A lower bound worked in full for disilylacetylene (H₃SiCCSiH₃), (4e, 4o)

The model geometry is D3d, with these bond lengths in Å: Si1–C1, Si2–C2 1.85; C1–C2 1.21; Si1–H1, Si1–H2, Si1–H3, Si2–H4, Si2–H5, Si2–H6 1.46. Angles: Si1–C1–C2 180°, C1–C2–Si2 180°, H1–Si1–C1 108°. Dihedrals: H1–Si1–Si2–H4 180°, H2–Si1–Si2–H4 −60°. H is the Coulomb Hamiltonian of 4 electrons in the 4 natural orbitals of a ¹Ag CASSCF/cc-pVDZ solution, with 21 inner orbitals (9 ag, 2 bg, 2 au, 8 bu) kept full.

Orbitals (C2h labels; main atomic weights):
1 (au), 2 (bu): π(C1–C2); C 2p 98%
3 (ag), 4 (bg): π*(C1–C2); C 2p 98%

With E_pq = Σ_σ a†_pσ a_qσ, and leaving out the constant energy of the nuclei and inner orbitals, H = Σ h_pq E_pq + ½ Σ (pq|rs)(E_pq E_rs − δ_qr E_ps). The integrals below, rounded to whole millihartrees (mEh), define this finite model, whose lower bounds say nothing about the continuum. Those not related to them by permutation symmetry are zero.
h₁₁ = −1702, h₂₂ = −1702, h₃₃ = −1377, h₄₄ = −1377
(11|11) = 465, (22|22) = 465, (33|33) = 504, (44|44) = 504, (11|22) = 427, (11|33) = 437, (11|44) = 471, (22|33) = 471, (22|44) = 437, (33|44) = 464
(12|12) = 19, (13|13) = 13, (14|14) = 135, (23|23) = 135, (24|24) = 13, (34|34) = 20
(12|34) = −17, (13|24) = −13, (14|23) = −108

Enclose its lowest singlet energy E by a trial state and a certificate short enough to check.

Energy bounds are rounded outwards (lower ones down, upper ones up), and floors on eigenvalues and the certificate's constant are rounded down. Gaps come from the printed energies.

The determinant Φ with occupations |2200⟩ has E₀ = 2h₁₁ + 2h₂₂ + (11|11) + (22|22) + 4(11|22) − 2(12|12) = −4208. These orthogonal functions have its spin:
E₃₂E₄₁Φ, with squared norm 4 and coupling to Φ −2(13|24) + 4(14|23) = −406
E₃₂²Φ/2, with coupling to Φ (23|23) = 135, lies −2h₂₂ + 2h₃₃ − (22|22) + (33|33) − 4(11|22) + 4(11|33) + 2(12|12) − 2(13|13) = 741 above it
E₄₁²Φ/2, with coupling to Φ (14|14) = 135
E₃₁²E₄₂²Φ/4, with coupling to Φ 0
On Φ and these, H − E₀ has the lower triangle [0; −406, 3978; 135, −398, 741; 135, −398, 0, 741; 0, −406, 135, 135, 1524]. The coefficients 1, 0.07, −0.14, −0.14, 0.04 give E ≤ −4208 − 71.1582/1.0604 ≤ −4275.10. Full CI, which is numerically exact, gives E ≤ −4277.047, so the correlation energy E₀ − E is 69.047 mEh.

On 4 electrons, H is a sum over pairs of K = (h + h′)/3 + v, where h and h′ act on the pair's two electrons and v is their repulsion. A singlet has on average 3 singlet and 3 triplet pairs. Each costs at least K's lowest eigenvalue for its spin (the D condition). The normalized pair 11 has 2×(−1702)/3 + 465 = −669.7, and 12 has (−1702 − 1702)/3 + 427 ± 19. Here are K's blocks, as rounded lower triangles, each with a floor on its eigenvalues that was proved by exact elimination.
Singlet 11, 22, 33, 44: [−669.7; 19.0, −669.7; 13.0, 135.0, −414.0; 135.0, 13.0, 20.0, −414.0] ≥ −737.8
Singlet 12, 34: [−688.7; −121.0, −434.0] ≥ −737.1
Singlet 13, 24: [−576.3; −125.0, −576.3] ≥ −701.4
Singlet 14, 23: [−420.3; −30.0, −420.3] ≥ −450.4
Triplet 12, 34: [−726.7; 95.0, −474.0] ≥ −758.5
Triplet 13, 24: [−602.3; 91.0, −602.3] ≥ −693.4
Triplet 14, 23: [−690.3; −4.0, −690.3] ≥ −694.4
So E ≥ −3×737.8 − 3×758.5 = −4488.9, a gap of 307% of the correlation energy.

Holes give the Q condition. The full shell has the Fock elements F₁₁ = −1702 + 465 + 2×427 − 19 + 2×437 − 13 + 2×471 − 135 = 1266, F₂₂ = −1702 + 465 + 2×427 − 19 + 2×471 − 135 + 2×437 − 13 = 1266, F₃₃ = −1377 + 504 + 2×437 − 13 + 2×471 − 135 + 2×464 − 20 = 1703 and F₄₄ = −1377 + 504 + 2×471 − 135 + 2×437 − 13 + 2×464 − 20 = 1703, and the energy tr(h + F) = −220. Its 4 holes have −F for h and the same repulsion, and form 3 singlet and 3 triplet pairs.
Singlet 11, 22, 33, 44: [−379.0; 19.0, −379.0; 13.0, 135.0, −631.3; 135.0, 13.0, 20.0, −631.3] ≥ −700.6
Singlet 12, 34: [−398.0; −121.0, −651.3] ≥ −699.9
Singlet 13, 24: [−539.7; −125.0, −539.7] ≥ −664.7
Singlet 14, 23: [−383.7; −30.0, −383.7] ≥ −413.7
Triplet 12, 34: [−436.0; 95.0, −691.3] ≥ −722.9
Triplet 13, 24: [−565.7; 91.0, −565.7] ≥ −656.7
Triplet 14, 23: [−653.7; −4.0, −653.7] ≥ −657.7
So E ≥ −220 − 3×700.6 − 3×722.9 = −4490.5, a gap of 309%.

Subtracting squares first does better. Let γ_pq = ⟨E_pq⟩ and Γ_pq,rs = Σ_στ ⟨a†_pσ a†_qτ a_sτ a_rσ⟩ = Γ_qp,sr = Γ_rs,pq in a real state, so that ⟨H⟩ = Σ h_pq γ_pq + ½ Σ (pr|qs) Γ_pq,rs. ‖B‖² is ⟨B†B⟩ summed over any spin components, P†_pq = a†_p↑a†_q↓ + a†_q↑a†_p↓ (one term if p = q), and σ_pq = a†_p σ a_q with Pauli's matrices.
s₁ = ‖E₁₄ − E₂₃ + 0.29E₄₁ − 0.29E₃₂‖² = 0.0841γ₁₁ + 0.0841γ₂₂ + γ₃₃ + γ₄₄ + 1.0841Γ₁₄,₄₁ + 1.0841Γ₂₃,₃₂ + 0.58Γ₁₁,₄₄ − 1.16Γ₁₂,₄₃ − 2.1682Γ₁₃,₄₂ + 0.58Γ₂₂,₃₃
s₂ = ‖P†₁₁ + P†₂₂ + 0.16P†₃₃ + 0.16P†₄₄‖² = 2.0512 − γ₁₁ − γ₂₂ − 0.0256γ₃₃ − 0.0256γ₄₄ + 0.5Γ₁₁,₁₁ + 0.5Γ₂₂,₂₂ + 0.0128Γ₃₃,₃₃ + 0.0128Γ₄₄,₄₄ + Γ₁₁,₂₂ + 0.16Γ₁₁,₃₃ + 0.16Γ₁₁,₄₄ + 0.16Γ₂₂,₃₃ + 0.16Γ₂₂,₄₄ + 0.0256Γ₃₃,₄₄
s₃ = ‖E₂₄ − E₁₃‖² = γ₃₃ + γ₄₄ + Γ₁₃,₃₁ + Γ₂₄,₄₂ − 2Γ₁₄,₃₂
s₄ = ‖σ₁₄ − σ₂₃ + 0.2σ₃₂ − 0.2σ₄₁‖² = 0.12γ₁₁ + 0.12γ₂₂ + 3γ₃₃ + 3γ₄₄ − 2.08Γ₁₄,₁₄ − 1.04Γ₁₄,₄₁ − 2.08Γ₂₃,₂₃ − 1.04Γ₂₃,₃₂ + 1.2Γ₁₁,₄₄ − 1.6Γ₁₂,₃₄ − 0.8Γ₁₂,₄₃ + 4.16Γ₁₃,₂₄ + 2.08Γ₁₃,₄₂ + 1.2Γ₂₂,₃₃
s₅ = ‖E₁₄ + E₂₃ − 0.02E₃₂ − 0.02E₄₁‖² = 0.0004γ₁₁ + 0.0004γ₂₂ + γ₃₃ + γ₄₄ + 1.0004Γ₁₄,₄₁ + 1.0004Γ₂₃,₃₂ − 0.04Γ₁₁,₄₄ − 0.08Γ₁₂,₄₃ + 2.0008Γ₁₃,₄₂ − 0.04Γ₂₂,₃₃
s₆ = ‖E₂₁ − E₁₂ + 0.83E₄₃ − 0.83E₃₄‖² = γ₁₁ + γ₂₂ + 0.6889γ₃₃ + 0.6889γ₄₄ + 2Γ₁₂,₂₁ + 1.3778Γ₃₄,₄₃ − 2Γ₁₁,₂₂ − 3.32Γ₁₃,₂₄ + 3.32Γ₁₄,₂₃ − 1.3778Γ₃₃,₄₄
s₇ = ‖E₁₂ + E₂₁ − 0.87E₃₄ − 0.87E₄₃‖² = γ₁₁ + γ₂₂ + 0.7569γ₃₃ + 0.7569γ₄₄ + 2Γ₁₂,₂₁ + 1.5138Γ₃₄,₄₃ + 2Γ₁₁,₂₂ − 3.48Γ₁₃,₂₄ − 3.48Γ₁₄,₂₃ + 1.5138Γ₃₃,₄₄
s₈ = ‖P†₁₁ − P†₂₂ + 0.13P†₄₄ − 0.13P†₃₃‖² = 2.0338 − γ₁₁ − γ₂₂ − 0.0169γ₃₃ − 0.0169γ₄₄ + 0.5Γ₁₁,₁₁ + 0.5Γ₂₂,₂₂ + 0.00845Γ₃₃,₃₃ + 0.00845Γ₄₄,₄₄ − Γ₁₁,₂₂ − 0.13Γ₁₁,₃₃ + 0.13Γ₁₁,₄₄ + 0.13Γ₂₂,₃₃ − 0.13Γ₂₂,₄₄ − 0.0169Γ₃₃,₄₄

In ⟨H⟩ − 167.4s₁ − 52s₂ − 45.5s₃ − 12.5s₄ − 57.8s₅ − 17s₆ − 7s₇ − 14s₈, these coefficients change:
constant: −2.0512×52 − 2.0338×14 ≥ −135.14
γ₁₁: −1702 − 0.0841×167.4 + 52 − 0.12×12.5 − 0.0004×57.8 − 17 − 7 + 14 ≈ −1675.6
γ₂₂: −1702 − 0.0841×167.4 + 52 − 0.12×12.5 − 0.0004×57.8 − 17 − 7 + 14 ≈ −1675.6
γ₃₃: −1377 − 167.4 + 0.0256×52 − 45.5 − 3×12.5 − 57.8 − 0.6889×17 − 0.7569×7 + 0.0169×14 ≈ −1700.64
γ₄₄: −1377 − 167.4 + 0.0256×52 − 45.5 − 3×12.5 − 57.8 − 0.6889×17 − 0.7569×7 + 0.0169×14 ≈ −1700.64
Γ₁₁,₁₁: 232.5 − 0.5×52 − 0.5×14 = 199.5
Γ₁₂,₂₁: 19 − 2×17 − 2×7 = −29
Γ₁₃,₃₁: 13 − 45.5 = −32.5
Γ₁₄,₁₄: 471 + 2.08×12.5 = 497
Γ₁₄,₄₁: 135 − 1.0841×167.4 + 1.04×12.5 − 1.0004×57.8 ≈ −91.3
Γ₂₂,₂₂: 232.5 − 0.5×52 − 0.5×14 = 199.5
Γ₂₃,₂₃: 471 + 2.08×12.5 = 497
Γ₂₃,₃₂: 135 − 1.0841×167.4 + 1.04×12.5 − 1.0004×57.8 ≈ −91.3
Γ₂₄,₄₂: 13 − 45.5 = −32.5
Γ₃₃,₃₃: 252 − 0.0128×52 − 0.00845×14 ≈ 251.22
Γ₃₄,₄₃: 20 − 1.3778×17 − 1.5138×7 ≈ −14.02
Γ₄₄,₄₄: 252 − 0.0128×52 − 0.00845×14 ≈ 251.22
Γ₁₁,₂₂: 19 − 52 + 2×17 − 2×7 + 14 = 1
Γ₁₁,₃₃: 13 − 0.16×52 + 0.13×14 = 6.5
Γ₁₁,₄₄: 135 − 0.58×167.4 − 0.16×52 − 1.2×12.5 + 0.04×57.8 − 0.13×14 = 15.08
Γ₁₂,₃₄: −26 + 1.6×12.5 = −6
Γ₁₂,₄₃: −216 + 1.16×167.4 + 0.8×12.5 + 0.08×57.8 ≈ −7.19
Γ₁₃,₂₄: −34 − 4.16×12.5 + 3.32×17 + 3.48×7 = −5.2
Γ₁₃,₄₂: −216 + 2.1682×167.4 − 2.08×12.5 − 2.0008×57.8 ≈ 5.31
Γ₁₄,₂₃: −34 − 3.32×17 + 3.48×7 = −66.08
Γ₁₄,₃₂: −26 + 2×45.5 = 65
Γ₂₂,₃₃: 135 − 0.58×167.4 − 0.16×52 − 1.2×12.5 + 0.04×57.8 − 0.13×14 = 15.08
Γ₂₂,₄₄: 13 − 0.16×52 + 0.13×14 = 6.5
Γ₃₃,₄₄: 20 − 0.0256×52 + 1.3778×17 − 1.5138×7 + 0.0169×14 ≈ 31.73
Sharing each, unrounded, among its equal moments gives new integrals, and a new K.
Singlet 11, 22, 33, 44: [−718.07; 1.00, −718.07; 6.50, 15.08, −631.33; 15.08, 6.50, 31.73, −631.33] ≥ −720.91
Singlet 12, 34: [−719.07; −6.60, −683.78] ≥ −720.27
Singlet 13, 24: [−720.91; 0.06, −720.91] ≥ −720.97
Singlet 14, 23: [−719.72; −0.54, −719.72] ≥ −720.26
Triplet 12, 34: [−661.07; 0.60, −655.74] ≥ −661.14
Triplet 13, 24: [−655.91; −5.26, −655.91] ≥ −661.17
Triplet 14, 23: [−537.11; −65.54, −537.11] ≥ −602.66
So E ≥ −135.14 − 3×720.97 − 3×661.17 = −4281.56, a gap of 6.5%, and with the short trial state −4281.56 ≤ E ≤ −4275.10.

What each square buys, with the weights optimized afresh each time:
square | E ≥ with those up to it | E ≥ with all but it
s₁ | −4317.2 | −4467.9
s₂ | −4290.7 | −4310.8
s₃ | −4289.2 | −4286.3
s₄ | −4287.3 | −4285.6
s₅ | −4285.2 | −4286.9
s₆ | −4283.1 | −4284.3
s₇ | −4281.4 | −4283.1
s₈ | −4280.1 | −4281.4

A semidefinite program over all squares of aa, a†a† and a†a (DQG) certifies −4279.30 (a gap of 3.3%, in 0.07 s). Adding T1 and T2′, the sums of two squares of cubic operators whose three-electron terms cancel, gives −4277.711 (a gap of 0.96%, in 0.2 s).